A lower bound worked in full for HPN⁻, (4e, 3o)

The model geometry is Cs, with these bond lengths in Å: P–N 1.54; P–H 1.61. Angle: H–P–N 113°. H is the Coulomb Hamiltonian of 4 electrons in the 3 natural orbitals of a ¹A′ CASSCF/cc-pVDZ solution, with 10 inner orbitals (9 a′, 1 a″) kept full.

Orbitals (Cs labels; main atomic weights):
1 (a′): nonbonding; N 2s 54%, P 3p 17%
2 (a″): π(P–N); P 3p 57%, N 2p 42%
3 (a″): π*(P–N); N 2p 56%, P 3p 43%

With E_pq = Σ_σ a†_pσ a_qσ, and leaving out the constant energy of the nuclei and inner orbitals, H = Σ h_pq E_pq + ½ Σ (pq|rs)(E_pq E_rs − δ_qr E_ps). The integrals below, rounded to whole millihartrees (mEh), define this finite model, whose lower bounds say nothing about the continuum. Those not related to them by permutation symmetry are zero.
h₁₁ = −1671, h₂₂ = −1286, h₃₃ = −1116, h₂₃ = −225
(11|11) = 493, (22|22) = 410, (33|33) = 446, (11|22) = 389, (11|33) = 434, (22|33) = 412
(12|12) = 38, (13|13) = 70, (23|23) = 129
(11|23) = 106, (12|13) = 26, (22|23) = 47, (23|33) = 78

Enclose its lowest singlet energy E by a trial state and a certificate short enough to check.

Energy bounds are rounded outwards (lower ones down, upper ones up), and floors on eigenvalues are rounded down. Gaps come from the printed energies.

The determinant Φ with occupations |220⟩ has E₀ = 2h₁₁ + 2h₂₂ + (11|11) + (22|22) + 4(11|22) − 2(12|12) = −3531. These orthogonal functions have its spin:
E₃₂²Φ/2, with coupling to Φ (23|23) = 129, lies −2h₂₂ + 2h₃₃ − (22|22) + (33|33) − 4(11|22) + 4(11|33) + 2(12|12) − 2(13|13) = 492 above it
E₃₁²Φ/2, with coupling to Φ (13|13) = 70, lies −2h₁₁ + 2h₃₃ − (11|11) + (33|33) − 4(11|22) + 4(22|33) + 2(12|12) − 2(23|23) = 973 above it
On Φ and these, H − E₀ has the lower triangle [0; 129, 492; 70, 38, 973]. The coefficients 1, −0.24, −0.06 give E ≤ −3531 − 37.3836/1.0612 ≤ −3566.22. Full CI, which is numerically exact, gives E ≤ −3566.228, so the correlation energy E₀ − E is 35.228 mEh.

On 4 electrons, H is a sum over pairs of K = (h + h′)/3 + v, where h and h′ act on the pair's two electrons and v is their repulsion. A singlet has on average 3 singlet and 3 triplet pairs. Each costs at least K's lowest eigenvalue for its spin (the D condition). The normalized pair 11 has 2×(−1671)/3 + 493 = −621.0, and 12 has (−1671 − 1286)/3 + 389 ± 38. Here are K's blocks, as rounded lower triangles, each with a floor on its eigenvalues that was proved by exact elimination.
Singlet 11, 22, 23, 33: [−621.0; 38.0, −447.3; 36.8, −39.6, −259.7; 70.0, 129.0, 4.2, −298.0] ≥ −640.5
Singlet 12, 13: [−558.7; 57.0, −425.0] ≥ −579.8
Triplet 12, 13: [−634.7; 5.0, −565.0] ≥ −635.1
Triplet 23: at least −517.7
So E ≥ −3×640.5 − 3×635.1 = −3826.8, a gap of 740% of the correlation energy.

Holes give the Q condition. The full shell has the Fock elements F₁₁ = −1671 + 493 + 2×389 − 38 + 2×434 − 70 = 360, F₂₂ = −1286 + 410 + 2×389 − 38 + 2×412 − 129 = 559, F₃₃ = −1116 + 446 + 2×434 − 70 + 2×412 − 129 = 823 and F₂₃ = 86, and the energy tr(h + F) = −2331. Its 2 holes have −F for h and the same repulsion, and form one singlet pair.
Singlet 11, 22, 23, 33: [−227.00; 38.00, −708.00; 36.77, −55.15, −841.00; 70.00, 129.00, −11.31, −1200.00] ≥ −1235.23
Singlet 12, 13: [−492.00; 46.00, −679.00] ≥ −689.71
So E ≥ −2331 − 1235.23 = −3566.23, which is exact but for rounding, since any state of one pair is allowed.